Envelope bounds from Coulomb and oscillator tangents

(a) A particle in three dimensions has H = −∇² + V with V = ln r − 1/(r + 2) (ħ²/2m = 1). E(n, ℓ) is the level with n radial nodes and angular momentum ℓ. Enclose E(0, 1), E(0, 4) and E(1, 0).
(b) As in (a), with V = ln r − 1/(r + 4).

Bounds are rounded outwards (lower ones down, upper ones up). Percentage gaps come from the rounded numbers as printed.

(a) Here V′ = 1/r + 1/(r + 2)², and
  (r²V′)′ = 4r/(r + 2)³ + 1 ≥ 0
  (V′/r)′ = −(3r + 2)/(r²(r + 2)³) − 2/r³ ≤ 0
So V is convex in −1/r and concave in r². It lies above each tangent A − Z/r, with levels A − Z²/(2n + 2ℓ + 2)², and below each tangent B + ω²r², with levels B + ω(4n + 2ℓ + 3).

E(0, 1). The best Coulomb contact solves r³V′ = 8, near r = 2.67. At r = 5/2, Z = r²V′ = 455/162 and A = V + rV′ = 73/81 + ln(5/2), so E ≥ 73/81 + ln(5/2) − (455/648)² > 1.324. For the oscillator r³V′ = 25/2 near 3.35. At r = 3, ω² = V′/(2r) = 14/225 and B = V − rV′/2 = ln 3 − 19/25, so E ≤ ln 3 − 19/25 + 5√(14/225) < 1.586.

E(0, 4). The best Coulomb contact solves r³V′ = 50, near r = 6.78. At r = 7, Z = r²V′ = 616/81 and A = V + rV′ = 79/81 + ln 7, so E ≥ 79/81 + ln 7 − (308/405)² > 2.342. For the oscillator r³V′ = 121/2 near 7.47. At r = 7, ω² = V′/(2r) = 44/3969 and B = V − rV′/2 = ln 7 − 53/81, so E ≤ ln 7 − 53/81 + 11√(44/3969) < 2.450.

E(1, 0). The best Coulomb contact solves r³V′ = 8, near r = 2.67. At r = 3, Z = r²V′ = 84/25 and A = V + rV′ = 23/25 + ln 3, so E ≥ 23/25 + ln 3 − (21/25)² = 134/625 + ln 3 > 1.313. For the oscillator r³V′ = 49/2 near 4.71. At r = 5, ω² = V′/(2r) = 27/1225 and B = V − rV′/2 = ln 5 − 34/49, so E ≤ ln 5 − 34/49 + 7√(27/1225) < 1.955.

The bounds, and their gap as a share of the state's kinetic energy, are
level | lower | upper | numerical (uncertified) | kinetic energy (uncertified) | gap
E(0, 1) | 1.324 | 1.586 | 1.4413 | 0.558 | 47%
E(0, 4) | 2.342 | 2.450 | 2.3870 | 0.543 | 20%
E(1, 0) | 1.313 | 1.955 | 1.6707 | 0.552 | 116%

(b) Here V′ = 1/r + 1/(r + 4)², and
  (r²V′)′ = 8r/(r + 4)³ + 1 ≥ 0
  (V′/r)′ = −(3r + 4)/(r²(r + 4)³) − 2/r³ ≤ 0
So V is convex in −1/r and concave in r².

E(0, 1). The best Coulomb contact solves r³V′ = 8, near r = 2.75. At r = 8/3, Z = r²V′ = 212/75 and A = V + rV′ = 91/100 + ln(8/3), so E ≥ 91/100 + ln(8/3) − (53/75)² > 1.391. For the oscillator r³V′ = 25/2 near 3.43. At r = 7/2, ω² = V′/(2r) = 478/11025 and B = V − rV′/2 = ln(7/2) − 299/450, so E ≤ ln(7/2) − 299/450 + 5√(478/11025) < 1.630.

E(0, 4). The best Coulomb contact solves r³V′ = 50, near r = 6.87. At r = 7, Z = r²V′ = 896/121 and A = V + rV′ = 117/121 + ln 7, so E ≥ 117/121 + ln 7 − (448/605)² > 2.364. For the oscillator r³V′ = 121/2 near 7.57. At r = 8, ω² = V′/(2r) = 19/2304 and B = V − rV′/2 = ln 8 − 11/18, so E ≤ ln 8 − 11/18 + 11√(19/2304) < 2.468.

E(1, 0). The best Coulomb contact solves r³V′ = 8, near r = 2.75. At r = 3, Z = r²V′ = 156/49 and A = V + rV′ = 45/49 + ln 3, so E ≥ 45/49 + ln 3 − (39/49)² = 684/2401 + ln 3 > 1.383. For the oscillator r³V′ = 49/2 near 4.80. At r = 5, ω² = V′/(2r) = 43/2025 and B = V − rV′/2 = ln 5 − 52/81, so E ≤ ln 5 − 52/81 + 7√(43/2025) < 1.988.

The bounds, and their gap as a share of the state's kinetic energy, are
level | lower | upper | numerical (uncertified) | kinetic energy (uncertified) | gap
E(0, 1) | 1.391 | 1.630 | 1.5007 | 0.530 | 45%
E(0, 4) | 2.364 | 2.468 | 2.4078 | 0.528 | 20%
E(1, 0) | 1.383 | 1.988 | 1.7211 | 0.529 | 114%